O(5) quantum rotors on the tetragonal lattice

Each site of the infinite tetragonal lattice (square layers directly above one another) has a unit vector n with 5 components, whose squared angular momentum L² has levels l(l + 3). A site has 4 in-plane bonds and 2 interlayer bonds.
H = ½ Σ L_i² − (2/3) Σ_in-plane n_i·n_j − (1/3) Σ_interlayer n_i·n_j.
Bound the ground-state energy per site, e.

Bounds are rounded outwards (lower ones down, upper ones up). Gaps come from the printed bounds.

Write the coupling as −(5/3)n·γn, where the matrix γ has 0.2 on in-plane bonds and 0.1 on interlayer bonds. Then −1 ≤ γ ≤ 1, and dropping L² gives e ≥ −5/3. Next give each bond the share |γ_ij| of its ends' kinetic energy. Its ground state is rotation invariant, and there it is |γ_ij| times the pendulum L² − (10/3) cos θ, with cos θ = n_i·n_j, which is tridiagonal on the zonal harmonics C_l, since cos θ C_l = ((l + 3)C_(l+1) + l C_(l−1))/(2l + 3). Its off-diagonal entries are negative, so putting any positive numbers in place of the C_l bounds it by the least ratio of a row's value to its C_l. Successive ratios C_l/C_(l−1) = 0.156, 0.092, 0.0682, 1, 1, … give at least −0.5205. The shares add up to ½ per site, so e ≥ −0.261.

Completing a square gives L_i² ≥ div F_i − F_i² for any tangent field F_i. For a matrix B = b(γ), let F_i be the part of (Bn)_i tangent to the sphere, and s = n_i·(Bn)_i. Then L_i² ≥ 4(B_ii − s) + s² − (Bn)_i², and s² − 4s ≥ −4. What is left of H is a quadratic form in unit vectors, which its extreme eigenvalue bounds, so
e ≥ 2 tr b − 2 − ½ max(b² + (10/3)γ),
with the trace taken per site and the maximum over −1 ≤ γ ≤ 1. Closed walks, with steps u = 0.2 and v = 0.1, give tr γ² = 4u² + 2v² = 0.18, tr γ⁴ = 36u⁴ + 48u²v² + 6v⁴ = 0.0774 and tr γ⁶ = 400u⁶ + 1080u⁴v² + 360u²v⁴ + 20v⁶ = 0.04434, while tr γ = tr γ³ = tr γ⁵ = 0.
b = 2.246 − 0.742γ has tr b = 2.246 and b² + (10/3)γ = 5.044516 + (101/375000)γ + 0.550564γ² ≤ 5.5954, so e ≥ −0.306.
b = 2.161 − 0.798γ − 0.202γ² has tr b = 2.12464 and b² + (10/3)γ = 4.669921 − (86717/750000)γ − 0.23624γ² + 0.322392γ³ + 0.040804γ⁴ ≤ 4.6813, so e ≥ −0.092.
b = 2.127 − 0.784γ − 0.18γ² − 0.072γ³ has tr b = 2.0946 and b² + (10/3)γ = 4.524129 − (169/93750)γ − 0.151064γ² − 0.024048γ³ + 0.145296γ⁴ + 0.02592γ⁵ + 0.005184γ⁶ ≤ 4.5242, so e ≥ −0.073.
The spherical model's b = √(10/3 + 1.07 − (10/3)γ) has tr b ≥ 2.0687 by Gauss quadrature, so e ≥ −0.065.

From above, independent rotors with |ψ|² = exp(κ cos θ) have ⟨cos θ⟩ = m(κ) = I_(5/2)(κ)/I_(3/2)(κ) and energy ½κm − (5/3)m². No κ that was tried goes below 0. Let h = (10/3)γn. The Jastrow state |ψ|² = exp(½β Σ n·h) has, by parts, the energy (½β − ½)⟨n·h⟩. Take β = 0.46. Given the neighbours, n·h has the mean |h|m(β|h|). As m(x)/x falls, |h| ≤ 10/3, and ⟨h²⟩ ≥ 2 by Griffiths' inequality, ⟨n·h⟩ ≥ 0.6m(23/15) ≥ 0.1728, and e ≤ −0.046. If |ψ|² is the distribution of the directions of correlated Gaussian vectors, the bound is only −0.041.

The table collects the lower bounds, by the degree of b. Gaps to −0.046 are relative to the best trial state's |e|, 0.046.
method | e ≥ | gap | seconds
single bonds | −0.261 | 467% | –
degree 1 | −0.306 | 565% | 0.004
degree 2 | −0.092 | 100% | 0.008
degree 3 | −0.073 | 59% | 0.006
degree 5 | −0.065 | 41% | 0.009
degree 8 | −0.065 | 41% | 0.02
square root | −0.065 | 41% | 0.1
So −0.065 ≤ e ≤ −0.046. Second-order perturbation theory gives −(2 × 4/9 + 1/9)/20 ≈ −0.050, which isn't excluded. Spin waves give −5/3 + 2 × 1.776 ≈ 1.89, above a trial state.
The structure factor S(k) averages to n² = 1 over the zone. For k ≠ 0, reflection positivity caps each component's susceptibility at 1/ε, with ε = (10/3)(1 − γ(k)), and its double commutator with H is 4/5. So S(k) ≤ ½√(20/ε), whose average is at most ½√20 × 0.617. That is 1.38, which doesn't prove long-range order.

With the coupling scaled, and the better lower bound's gap relative to the size of the upper bound:
factor | e ≥ (bonds) | e ≥ (square root) | e ≤ | state | gap
1/8 | −0.004359 | −0.000989 | −0.000780 | Jastrow | 27%
1/4 | −0.01730 | −0.00392 | −0.00310 | Jastrow | 26%
1/2 | −0.0683 | −0.0158 | −0.0122 | Jastrow | 30%
2 | −0.907 | −0.312 | −0.174 | Gaussian | 79%
4 | −2.75 | −1.57 | −1.19 | product | 32%
16 | −17.60 | −14.47 | −13.84 | product | 4.6%